A lower bound from overlapping impurity models for p-divinylbenzene in the Hubbard model

The molecule is C₁₀H₁₀, with the SMILES C=Cc1ccc(C=C)cc1. Its 10 carbons, numbered in that order, have one π orbital each, and the 10 bonds are 1–2–…–8, 9–10, 3–10 and 6–9. The Hamiltonian is H = −Σ tᵢⱼhᵢⱼ + U Σ nᵢ↑nᵢ↓, where hᵢⱼ = Σσ (c†ᵢσ cⱼσ + h.c.) hops along a bond. The hopping tᵢⱼ is 1.1 on 1–2 and 7–8, 0.9 on 2–3 and 6–7, and 1 on the other bonds, with U = 1.

We bound E₀, the lowest energy of this finite lattice model with 10 π electrons, by writing H as small impurity models plus free electrons.

Bounds are rounded outwards (lower ones down, upper ones up). Gaps and their percentages come from the printed numbers.

The Hückel levels are ±2.185, ±1.646, ±1.083, ±1 and ±0.622, so 10 free electrons close a shell below a gap of 1.244. The best determinant found gives −10.5695 and a Lanczos vector of spin 0 over 63,504 determinants gives E₀ ≤ −10.7619. The difference, 0.1924, serves as the correlation energy.

Let P be the spin-summed density matrix of free electrons at a temperature τ. For τ = 0.3, the best of seven tried for single atoms, the chemical potential is 0.00 and the occupations, each rounded from its full value, are over 1.99, 1.99, 1.95, 1.93, 1.78, 0.22, 0.07, 0.05, 0.01 and under 0.01. In P, atom i is tied to just one other orbital, its bath fᵢ ∝ Σ Pᵢⱼcⱼ over j ≠ i. Since n↑n↓ = 0.5(n − 1)² + 0.5(n − 1), we take from H, for each atom, the two-orbital piece 0.5(nᵢ − 1)² − vΣσ(c†ᵢσfᵢσ + h.c.), with fᵢ normalized. What remains has no interaction, and the lowest energies of all the parts add up to a lower bound, although the fᵢ overlap. A piece's lowest energy is 0.25 − √(0.0625 + 4v²). Below, fᵢ is row i of 100P, rounded and without its smallest entries, for the first of the equivalent atoms; v is tuned; and the slack is the piece's mean in the symmetry-averaged trial state less its bound.

atoms | fᵢ ∝ | v | energy ≥ | slack
1, 8 | 86c₂ − 16c₄ − 16c₁₀ + 10c₆ − 4c₈ | 0.28 | −0.3633 | 0.017
2, 7 | 86c₁ + 40c₃ − 6c₅ − 6c₉ + 3c₇ | 0.49 | −0.7614 | 0.009
3, 6 | 58c₄ + 58c₁₀ + 40c₂ − 22c₆ + 10c₈ | 0.34 | −0.4745 | 0.027
4, 5, 9, 10 | 67c₅ + 58c₃ − 26c₉ − 16c₁ − 6c₇ | 0.5 | −0.7808 | 0.013

The 10 pieces add up to at least −6.3216. H's one-body matrix less theirs has eigenvalues e = ±1.255, ±0.798, ±0.263, ±0.010 and ±0.003, and the remainder is Σ e(n − 1) over those orbitals. With 10 electrons Σ e(n − 1) is at least −4.659, so E₀ ≥ −4.659 − 6.3216 = −10.9806. The 10 pieces' slacks add up to 0.158, which is 72% of the 0.2187 between this and the upper bound. The pieces take so much hopping that the gap at the Fermi level shrinks from 1.244 to 0.006 in the remainder.

With P unrounded, τ sets how far the baths reach. A piece can also be a bond with its baths (orthogonalized to it and each other), any one-body terms and tuned shares of U. Each bound is found and verified in about 0.06 s for atoms and 0.3 s for bonds, and gaps are shares of the correlation energy.

τ | neighbours' share of Σ Pᵢⱼ², i ≠ j | E₀ ≥ from 10 atoms | gap | E₀ ≥ from 10 bonds | gap
0.1 | 89% | −11.0141 | 131% | −10.8125 | 26%
0.2 | 90% | −10.9932 | 120% | −10.8181 | 29%
0.3 | 92% | −10.9791 | 113% | −10.8312 | 36%
0.5 | 96% | −11.0401 | 145% | −10.8360 | 39%
0.7 | 98% | −11.1579 | 206% | −10.8377 | 39%
1 | 99% | −11.2892 | 274% | −10.8632 | 53%
2 | 99.9% | −11.4272 | 346% | −10.9083 | 76%

At τ = 0.1, the 12 connected triples with their baths (up to six orbitals, 7.1 s) give E₀ ≥ −10.7777, a gap of 8.2%. Without baths, the bounds and gaps are −13.0696 (1199%) for atoms, −12.1144 (703%) for bonds, −11.3550 (308%) for triples and −11.0598 (155%) for connected sets of four. At best, −10.7777 ≤ E₀ ≤ −10.7619. At other U, the best of those temperatures give:

U | best determinant | E₀ ≤ | τ | E₀ ≥ from atoms | gap | τ | E₀ ≥ from bonds | gap
0.5 | −11.8195 | −11.8676 | 0.2 | −11.9314 | 133% | 0.1 | −11.8804 | 27%
2 | −8.069 | −8.835 | 0.5 | −9.439 | 79% | 0.7 | −8.998 | 21%
4 | −4.701 | −6.059 | 1 | −7.209 | 85% | 1 | −6.348 | 21%
8 | −2.467 | −3.433 | 2 | −4.577 | 118% | 2 | −3.704 | 28%